A wire with two sharp bends

A hard-walled strip of width 1 has mitred corners. Its centre line comes from infinity, turns 45° left at A, runs 0.5, turns 30° left at B, and goes on for ever. Bound the eigenvalues λₙ of −∇² below the continuum's edge π².

Bounds are rounded outwards (lower ones down, upper ones up). Gaps and binding energies come from the printed numbers.

Let the two leads start 1/4 beyond the first and last inner corners. Cut each lead off. A hard wall at the cut raises the levels. A Robin wall with the coefficient κ = √(t − ε), where t is that lead's threshold, can only lower any level that lies below the energy ε. With ε at the edge, finite elements (Lehmann–Goerisch from below, Ritz from above) bracket the count:

lead kept, in widths | Robin levels ≥ | hard levels ≤ | count | time
0 | 9.290, 15.83 | 15.24 | 0 to 1 | 0.7 s
1/2 | 9.537, 11.77 | 11.24 | 0 to 1 | 0.3 s
3/2 | 9.672, 10.41 | 10.07 | 0 to 1 | 0.4 s

Putting ε at the level gives the lower bound below, and trial tails that decay at the rate κ give the upper one. Binding is the edge minus the upper bound.

n | κ | lower | upper | binding/edge | gap/binding
1 | 0.3249 | 9.76379 | 9.76395 | 1.07% | 0.15%

So exactly one level lies below the edge, and the hard walls miss it. By the same method, a lone bend has its lowest level in [9.8597, 9.8599] at 30° and [9.8208, 9.8210] at 45°. So by the upper bounds λ₁ binds 2.17 times as strongly as the sharpest bend alone. The table gives the trial probabilities (uncertified).

n | AB | both ends
1 | 12.8% | 87.2%